Electron capture from C⁵⁺ (n = 1) into Al¹²⁺ (n = 2)

An electron in ℝ³ has H = −½Δ − 13/r_A − 6/r_B in atomic units, with A and B fixed R apart. In ξ = (r_A+r_B)/R and η = (r_B−r_A)/R, the level 2pσ of AlC¹⁸⁺ has axial angular momentum m = 0, no node in ξ and one node in η, and 3dσ has one more in η (the names are those of the united atom). How close do their energies E come for 1.5 ≤ R ≤ 2.5?

Bounds are rounded outwards (lower ones down, upper ones up). Percentages and the tables' bounds on the gap come from the printed numbers.

A's n = 2 parabolic state with n₁ = 0, n₂ = 1 has E ≈ −169/8 − 6/R − 18/(13R²) − 36/(169R³), and B's n = 1 state with n₂ = 0 has E ≈ −18 − 13/R. To order 1/R these uncertified curves meet at 7/(25/8) = 2.24, and with all their terms at 2.00. Their combinations have 1 + 0 = 1 or 2 nodes in η.

With E = −2p²/R², 2r_Ar_B(H−E) is the sum of X = −∂(ξ²−1)∂ + p²(ξ²−1) − 19Rξ on ξ > 1 and Y = −∂(1−η²)∂ + p²(1−η²) − 7Rη on |η| < 1. Both levels use X's lowest eigenvalue α, with Y's second or third β. Those never coincide, so 2pσ and 3dσ can't cross. As α + β grows with p and vanishes at a level, the level is above a trial energy exactly when α + β > 0 there. On Laguerre and Legendre series, X and Y are diagonal plus a sum of squares. Dropping the squares beyond a cut gives exact floors under α and β, and zeroing the coefficients beyond it gives ceilings.
At R = 2.008 and p = 7.027, 2pσ has α ≤ −25.92 and β ≤ 25.91, so α + β ≤ −0.01, and 3dσ has α ≥ −25.923 and β ≥ 25.932, so α + β ≥ 0.009. In Y, 49.38(1−η²) − 14.06η crests at η = −0.14 with the value 50.4, 24.5 above 2pσ's β ≈ 25.9, so the electron has to tunnel from B to A.

At 2.008, cuts at N Laguerre and L Legendre terms give:
N | L | 2pσ | 3dσ | apart by at least | time
2 | 4 | [−131, −22] | [−71, −17] | overlap | 10 ms
2 | 6 | [−30.5, −24.3] | [−28.0, −22.2] | overlap | 10 ms
2 | 8 | [−26.4, −24.4] | [−24.6, −24.2] | overlap | 10 ms
2 | 10 | [−24.572, −24.503] | [−24.497, −24.476] | 0.006 | 10 ms
2 | 12 | [−24.5107, −24.5075] | [−24.4848, −24.4814] | 0.0227 | 10 ms
3 | 14 | [−24.5078, −24.5077] | [−24.4817, −24.4816] | 0.026 | 10 ms

From 1.5 to 2.5 the two trade places. The last column has each one's probability (uncertified) of being on B's side of the crest in Y's potential.
R | 2pσ | 3dσ | gap ≤ | on B
1.5 | [−26.76, −26.75] | [−25.83, −25.82] | 0.94 | 0.96, 0.04
1.95 | [−24.693, −24.692] | [−24.607, −24.606] | 0.087 | 0.96, 0.04
1.99 | [−24.560, −24.559] | [−24.524, −24.523] | 0.037 | 0.81, 0.19
2.008 | [−24.50778, −24.50777] | [−24.48169, −24.48168] | 0.0261 | 0.45, 0.55
2.02 | [−24.480, −24.479] | [−24.449, −24.448] | 0.032 | 0.19, 0.81
2.05 | [−24.420, −24.419] | [−24.358, −24.357] | 0.063 | 0.03, 0.97
2.5 | [−23.77, −23.76] | [−23.21, −23.20] | 0.57 | <0.01, >0.99

A table says nothing between its rows, but the product RE falls as R grows, by the virial theorem. So on a stretch [x, y] the gap is at least (y × 3dσ's floor at y − x × 2pσ's ceiling at x)/y. For instance,
on [2.449, 2.5], (2.449×23.82 − 2.5×23.21)/2.5 ≥ 0.124;
on [2.403, 2.449], (2.403×23.88 − 2.449×23.32)/2.449 ≥ 0.111;
on [2.362, 2.403], (2.362×23.93 − 2.403×23.42)/2.403 ≥ 0.101;
on [2.00819, 2.00911], (2.00819×24.507 − 2.00911×24.479)/2.00911 ≥ 0.0167;
on [2.00727, 2.00819], (2.00727×24.509 − 2.00819×24.482)/2.00819 ≥ 0.0157;
on [2.00635, 2.00727], (2.00635×24.512 − 2.00727×24.484)/2.00727 ≥ 0.0167;
on [1.548, 1.597], (1.548×26.47 − 1.597×25.51)/1.597 ≥ 0.147;
on [1.5, 1.548], (1.5×26.75 − 1.548×25.66)/1.548 ≥ 0.260.
98 stretches prove a gap of at least 0.0150, 185 stretches (2.5 s) prove 0.0240, and 371 stretches (5.2 s) prove 0.0257. So the least gap is in [0.0257, 0.0261], which fixes it to 1.6%; its top end is 0.15% of C⁵⁺'s n = 1 binding energy.

The slopes of the two series differ by 7/R² − 2.77/R³ − 0.639/R⁴ = 1.35 at R = 2.01. With that, Landau–Zener theory (no bound) gives even odds of capture in one passage at the radial speed π(0.0261)²/(2 ln 2 × 1.35) = 0.0011.